Temple's inequality by Wick ordering in two dimensions

(a) A particle in two dimensions has H = −∇² + V with V = x⁴ − x²y²/4 + y⁴ + xy (ħ²/2m = 1). E₀ is its lowest energy. Enclose E₀ from the mean and variance of H in a Gaussian.
(b) As in (a), with V = x⁴ − x²y²/4 + y⁴ + xy + y².
(c) As in (a), with V = x⁴ − x²y²/4 + y⁴ + xy + 4y².

Bounds are rounded outwards (lower ones down, upper ones up), and energy variances are rounded up. Gaps and percentages come from the rounded numbers as printed.

(a) The ground state is unchanged by every reversal of coordinates that keeps V; let E₁ be the next such level. With V₀ = 16x²/9 + 16y²/9,
  V − V₀ = (x² − y²/8 − 41/36)² + (63/64)(y² − 82/63)² + (1/2)(x + y)² − 1681/567
V₀'s first such excited state is the one that grows as x² times its Gaussian, at 4/3 + 4/3 + 8/3 + 8/3 = 8, so E₁ ≥ 8 − 1681/567 > 5 = ρ. If E₁ ≥ ρ, then (H − E₀)(H − ρ) ≥ 0, so a state of mean energy η < ρ and variance σ² gives Temple's bounds η − σ²/(ρ − η) ≤ E₀ ≤ η.

If a Gaussian φ² gives x the variance α, the Wick powers :x²: = x² − α, :x³: = x³ − 3αx and :x⁴: = x⁴ − 6αx² + 3α² are orthogonal, with ⟨(:xⁿ:)²⟩ = n!αⁿ. Mixed powers are their products. In them, the constant term of Hφ/φ is η and the rest gives σ².

Take φ = e^(−x² − y²), with variances (1/4, 1/4). Then
  Hφ/φ = x⁴ − x²y²/4 + y⁴ − 4x² + xy − 4y² + 4
    = :x⁴: − (1/4):x²y²: + :y⁴: − (41/16):x²: + :xy: − (41/16):y²: + 151/64
  σ² = (3/32) + (1/4)²(1/64) + (3/32) + (41/16)²(1/8) + (1/16) + (41/16)²(1/8) ≤ 1.9
with 43% of that from :x²:. So η = 151/64 and E₀ ≥ 151/64 − 1.9/(5 − 151/64) = 88683/54080 > 1.639.

Take φ = e^(−3x²/4 − 3y²/4), with variances (1/3, 1/3). Then
  Hφ/φ = x⁴ − x²y²/4 + y⁴ − 9x²/4 + xy − 9y²/4 + 3
    = :x⁴: − (1/4):x²y²: + :y⁴: − (1/3):x²: + :xy: − (1/3):y²: + 77/36
  σ² = (8/27) + (1/4)²(4/81) + (8/27) + (1/3)²(2/9) + (1/9) + (1/3)²(2/9) ≤ 0.757
with 39% of that from :x⁴:. So η = 77/36 and E₀ ≥ 77/36 − 0.757/(5 − 77/36) > 1.874.

So 1.874 ≤ E₀ ≤ 2.139, a gap of 12% of the zero-point energy (2.20). Numerically (uncertified) E₀ ≈ 2.0608. On the same scale the lower bounds 1.639 and 1.874 miss it by 19% and 8.5%, and the upper bounds 2.360 and 2.139 by 14% and 3.6%.

(b) With V₀ = 9x²/4 + 9y²/4,
  V − V₀ = (x² − y²/8 − 11/8)² + (63/64)(y² − 67/63)² + (1/2)(x + y)² − 757/252
V₀'s first such excited state is the one that grows as x² times its Gaussian, at 3/2 + 3/2 + 3 + 3 = 9, so E₁ ≥ 9 − 757/252 > 59/10 = ρ.

Take φ = e^(−x² − y²), with variances (1/4, 1/4). Then
  Hφ/φ = x⁴ − x²y²/4 + y⁴ − 4x² + xy − 3y² + 4
    = :x⁴: − (1/4):x²y²: + :y⁴: − (41/16):x²: + :xy: − (25/16):y²: + 167/64
  σ² = (3/32) + (1/4)²(1/64) + (3/32) + (41/16)²(1/8) + (1/16) + (25/16)²(1/8) ≤ 1.38
with 59% of that from :x²:. So η = 167/64 and E₀ ≥ 167/64 − 1.38/(59/10 − 167/64) > 2.190.

Take φ = e^(−5x²/6 − 5y²/6), with variances (3/10, 3/10). Then
  Hφ/φ = x⁴ − x²y²/4 + y⁴ − 25x²/9 + xy − 16y²/9 + 10/3
    = :x⁴: − (1/4):x²y²: + :y⁴: − (379/360):x²: + :xy: − (19/360):y²: + 2981/1200
  σ² = (243/1250) + (1/4)²(81/2500) + (243/1250) + (379/360)²(9/50) + (9/100) + (19/360)²(9/50) ≤ 0.681
with 29% of that from :x²:. So η = 2981/1200 and E₀ ≥ 2981/1200 − 0.681/(59/10 − 2981/1200) > 2.284.

So 2.284 ≤ E₀ ≤ 2.485, a gap of 8.3% of the zero-point energy (2.42). Numerically (uncertified) E₀ ≈ 2.4045. On the same scale the lower bounds 2.190 and 2.284 miss it by 8.9% and 5.0%, and the upper bounds 2.610 and 2.485 by 8.5% and 3.3%.

(c) With V₀ = 9x²/4 + 9y²/4,
  V − V₀ = (x² − 5y²/8 − 9/8)² + (39/64)(y² − 7/13)² + (xy + 1/2)² + y² − 22/13
V₀'s first such excited state is the one that grows as x² times its Gaussian, at 3/2 + 3/2 + 3 + 3 = 9, so E₁ ≥ 9 − 22/13 > 73/10 = ρ.

Take φ = e^(−x² − y²), with variances (1/4, 1/4). Then
  Hφ/φ = x⁴ − x²y²/4 + y⁴ − 4x² + xy + 4
    = :x⁴: − (1/4):x²y²: + :y⁴: − (41/16):x²: + :xy: + (23/16):y²: + 215/64
  σ² = (3/32) + (1/4)²(1/64) + (3/32) + (41/16)²(1/8) + (1/16) + (23/16)²(1/8) ≤ 1.34
with 61% of that from :x²:. So η = 215/64 and E₀ ≥ 215/64 − 1.34/(73/10 − 215/64) > 3.019.

Take φ = e^(−3x²/4 − 5y²/4), with variances (1/3, 1/5). Then
  Hφ/φ = x⁴ − x²y²/4 + y⁴ − 9x²/4 + xy − 9y²/4 + 4
    = :x⁴: − (1/4):x²y²: + :y⁴: − (3/10):x²: + :xy: − (17/15):y²: + 971/300
  σ² = (8/27) + (1/4)²(4/225) + (24/625) + (3/10)²(2/9) + (1/15) + (17/15)²(2/25) ≤ 0.526
with 56% of that from :x⁴:. So η = 971/300 and E₀ ≥ 971/300 − 0.526/(73/10 − 971/300) > 3.107.

So 3.107 ≤ E₀ ≤ 3.237, a gap of 4.1% of the zero-point energy (3.19). Numerically (uncertified) E₀ ≈ 3.1879. On the same scale the lower bounds 3.019 and 3.107 miss it by 5.3% and 2.5%, and the upper bounds 3.360 and 3.237 by 5.4% and 1.5%.